12 to 52 fermions held together by gravity

N identical fermions move in the three-dimensional continuum at zero total momentum, with H = Σpᵢ²/2m + Σv(rᵢⱼ) over all pairs and v(r) = −1/r. Units are ħ = m = 1. They have three spin states. Bound the bottom E of the spectrum when these hold 5 + 5 + 2, 10 + 4 + 3 or 35 + 15 + 2 particles.

Bounds are rounded outwards (lower ones down, upper ones up), with each boson energy in the summary rounded up. Gaps come from the printed numbers.

Pairs. At zero total momentum H is the sum over pairs of ap² + v with a = 2/N (Hall–Post), so an even pair is above that operator's lowest even level, and an odd pair above its lowest odd one (0 if there is none). Even pairs outnumber odd ones by at most Σ(column − row) over the Young diagram whose columns are the spin populations.
Stars. H is also half the sum, over each choice of a central particle, of the others moving independently around it in ap² + v with a = 1/(N − 1) (Lévy-Leblond). They must fill its levels by Pauli's rule. Let Fₙ be the sum of the lowest n states; labels such as 1p count the levels within a partial wave. A spin state with n particles then contributes [(N − n)Fₙ + nFₙ₋₁]/2.
Upper bounds come from determinants of oscillator orbitals, the lowest being exp(−r²/2s), filled in the order x, y, z, xx, xy, xz, yy, …. With Q quanta, their internal kinetic energy is (Q + (3/2)(N − 1))/2s, and their potential energy is a sum of Talmi integrals Iₖ, the means of v in the densities r²ᵏ exp(−r²/2s). As v is concave in r², any tangent α + λr² lies above it, and that solvable problem bounds E from the same side (envelope theory).

N = 5 + 5 + 2. At a = 1/6 the even and odd levels are −3/2 and −3/8. The diagram gives −12, so at least 39 of the 66 pairs are odd, and E ≥ 27 × (−3/2) + 39 × (−3/8) ≥ −55.13. At a = 1/11 the lowest states are at or above −11/4 (1s) and −11/16 (2s, 1p ×3), so E ≥ 7 F₅ + 5 F₄ + 5 F₂ + F₁ = 7 × (−11/2) + 5 × (−77/16) + 5 × (−55/16) + 1 × (−11/4) ≥ −82.50. The determinant has Q = 11 and ⟨H⟩ = 13.75/s + (1337/64)I₀ + (551/16)I₁ + (67/32)I₂ + (111/16)I₃ + (105/64)I₄. At s = 0.499, I₀, I₁, … ≈ −1.1295, −0.75301, −0.60240, −0.51635, −0.45898, so ⟨H⟩ ≈ 27.56 − 55.12 and E ≤ −27.56. The tangent at r = 2.09 has α ≈ −0.7177 and λ ≈ 0.05477, so E ≤ 66α + 27.5√(24λ) ≤ −15.83.

N = 10 + 4 + 3. At a = 2/17 the even and odd levels are −17/8 and −17/32. The diagram gives −44, so at least 90 of the 136 pairs are odd, and E ≥ 46 × (−17/8) + 90 × (−17/32) ≥ −145.6. At a = 1/16 the lowest states are at or above −4 (1s), −1 (2s, 1p ×3) and −4/9 (3s, 2p ×3, 1d ×5), so E ≥ 3.5 F₁₀ + 5 F₉ + 6.5 F₄ + 9 F₃ + 1.5 F₂ = 3.5 × (−92/9) + 5 × (−88/9) + 6.5 × (−7) + 9 × (−6) + 1.5 × (−5) ≥ −191.7. The determinant has Q = 20 and ⟨H⟩ = 22/s + (511/16)I₀ + (1205/16)I₁ − (135/16)I₂ + (595/16)I₃. At s = 0.339, I₀, I₁, … ≈ −1.370, −0.9136, −0.7309, −0.6265, so ⟨H⟩ ≈ 64.9 − 129.7 and E ≤ −64.8. The tangent at r = 1.78 has α ≈ −0.8427 and λ ≈ 0.08866, so E ≤ 136α + 44√(34λ) ≤ −38.2.

N = 35 + 15 + 2. At a = 1/26 the even and odd levels are −13/2 and −13/8. The diagram gives −682, so at least 1004 of the 1326 pairs are odd, and E ≥ 322 × (−13/2) + 1004 × (−13/8) ≥ −3725. At a = 1/51 the lowest states are at or above −51/4 (1s), −51/16 (2s, 1p ×3), −17/12 (3s, 2p ×3, 1d ×5), −51/64 (4s, 3p ×3, 2d ×5, 1f ×7) and −51/100 (5s, 4p ×3, 3d ×5), so E ≥ 8.5 F₃₅ + 17.5 F₃₄ + 18.5 F₁₅ + 7.5 F₁₄ + 25 F₂ + F₁ = 8.5 × (−1071/20) + 17.5 × (−1326/25) + 18.5 × (−2499/64) + 7.5 × (−153/4) + 25 × (−255/16) + 1 × (−51/4) ≥ −2804. The determinant has Q = 136 and ⟨H⟩ ≈ 106.25/s − 598.9/√s. At s = 0.126, ⟨H⟩ ≈ 843 − 1687 and E ≤ −844. The tangent at r = 1.34 has α ≈ −1.1194 and λ ≈ 0.20780, so E ≤ 1326α + 212.5√(104λ) ≤ −496.

Summary. The first bound puts every pair in the even level. The gap is between the best lower bound and the upper one, relative to the size of the lower bound.
N | no Pauli rule | parity | stars | upper bound | gap
5 + 5 + 2 | −99.00 | −55.13 | −82.50 | −27.56 | 50% (parity)
10 + 4 + 3 | −289.0 | −145.6 | −191.7 | −64.8 | 55% (parity)
35 + 15 + 2 | −8619 | −3725 | −2804 | −844 | 70% (stars)
Subtracting the energy of a Gaussian state of as many bosons proves that antisymmetry costs at least −55.13 + 84.03 = 28.90 for N = 12, −145.6 + 245.3 = 99.7 for N = 17 and −2804 + 7316 = 4512 for N = 52.